Rydberg blockade on a 13-site patch of the kagome lattice, at detuning Δ = 2

13 atoms sit on a triangular grid of spacing 1 (dots are empty):
 1   2   3
   4   .
 .   5   6
   .   7
 .   8   9
  10   .
11  12  13
A radius of 2.3 blockades 38 pairs. No such pair may be doubly excited. In units of half the Rabi frequency, H = −Σ σˣᵢ − Δk on the allowed configurations, where k counts excited atoms and Δ = 2. Bound the lowest energy E₀.

Bounds, including those on Hψ/ψ, ⟨k⟩ and the cliques' levels, are rounded outwards (lower ones down, upper ones up). Widths come from the printed bounds.

Keeping the blockade only inside the cliques {1…5}, {6,7,9}, {8,10,11,12,13} enlarges the space, which can only lower the energy. Each clique is then a superatom whose drive grows as √size, with lowest level −(2 + √(4 + 4×5))/2 > −3.45 and −(2 + √(4 + 4×3))/2 = −3, so E₀ ≥ −2×3.45 − 3 = −9.9.

Off-diagonal elements are ≤ 0, so E₀ ≥ min Hψ/ψ for any ψ > 0 (Barta). The N(k) configurations with k excitations leave at most F(k) atoms free to be excited. Take ψ = 0.76ᵏ. Then Hψ/ψ (last column) is lowest for an excited set that leaves the most free:
k | N | such a set | its free atoms | F | −k/0.76 − 2k − 0.76F ≥
0 | 1 | {} | {1…13} | 13 | −9.88
1 | 13 | {1} | {6…13} | 8 | −9.4
2 | 40 | {1,6} | {10,11,12,13} | 4 | −9.68
3 | 17 | {1,6,10} | {} | 0 | −9.95
So this ψ gives E₀ ≥ −9.95. From above, ψ = 0.85ᵏ weights the rows by N×0.7225ᵏ ≈ 1, 9.39, 20.9, 6.41. The unrounded weights give ⟨k⟩ ≥ 1.8678, so E₀ ≤ −(2 + 2/0.85)⟨k⟩ ≤ −8.13.

Now let ψ be any function of k. Barta gives E₀ ≥ −9.73 if every ratio r(k) = ψ(k+1)/ψ(k) has F(k)r(k) ≤ 9.73 − 2k − k/r(k−1). Rounding each down:
  r(0) = 9.73/13 → 0.748
  r(1) = (9.73 − 2 − 1/0.748)/8 → 0.799
  r(2) = (9.73 − 4 − 2/0.799)/4 → 0.806
and finally 9.73 − 6 − 3/0.806 ≈ 0.0079 ≥ 0. This is a tridiagonal eigenproblem with squared off-diagonals (k+1)F(k) = 13, 16, 12. Rayleigh's upper bound replaces F(k) by its mean (k+1)N(k+1)/N(k), giving 13, 2²×40/13 ≈ 12.3, 3²×17/40 ≈ 3.83.

Or each excited atom brings its own factor:
atoms | neighbours | factor | true occupation ≈
1, 11 | 1: {2,3,4,5} | 0.87 | 0.38
2, 3, 12, 13 | 2: {1,3,4,5,6} | 0.77 | 0.16
4, 10 | 4: {1,2,3,5,6,7} | 0.77 | 0.03
7 | 7: {4,5,6,8,9,10} | 0.99 | 0.45
6, 9 | 6: {2,3,4,5,7,8,9} | 0.87 | 0.13
5, 8 | 5: {1,2,3,4,6,7,8,9} | 0.23 | 0.01
Of the 71 configurations, none is worse than the first of these three:
  {4,8} excited, none free: −4 − 1/0.77 − 1/0.23 ≥ −9.647
  {2,8} excited, none free: −4 − 1/0.77 − 1/0.23 ≥ −9.647
  {2,7,12} excited, none free: −6 − 2/0.77 − 1/0.99 ≥ −9.608
So E₀ ≥ −9.647, against −9.95 with one factor.

Barta's and Rayleigh's bounds, each optimized separately, with parameters counted after symmetry and widths relative to the 2.7213 that driving provably gains below −6:
  ψ(k), from the two tridiagonal eigenvalues (3 parameters): [−9.7255, −8.2844], 53%
  a factor per excited atom (6 parameters): [−9.5886, −8.6472], 35%
  × a function of k (8 parameters): [−9.3365, −8.6598], 25%
  × a factor per free atom (13 parameters): [−8.7644, −8.7192], 1.7%
  × pair factors at distance 2 in the blockade graph (18 parameters): [−8.7499, −8.7199], 1.1%
  eigenvector (all 71 configurations): [−8.7214, −8.7213]

Eigenvectors also give E₀ ≥ −8.1878 at Δ = 1.75 and −9.2804 at 2.25. By concavity in Δ, the ground state's ⟨k⟩ lies between 4(8.7213 − 8.1878) = 2.134 and 4(9.2804 − 8.7213) = 2.2364. So a measurement finds one of the 17 maximum independent sets with probability ≥ ⟨k⟩ − 2 ≥ 0.134 (numerically 0.40).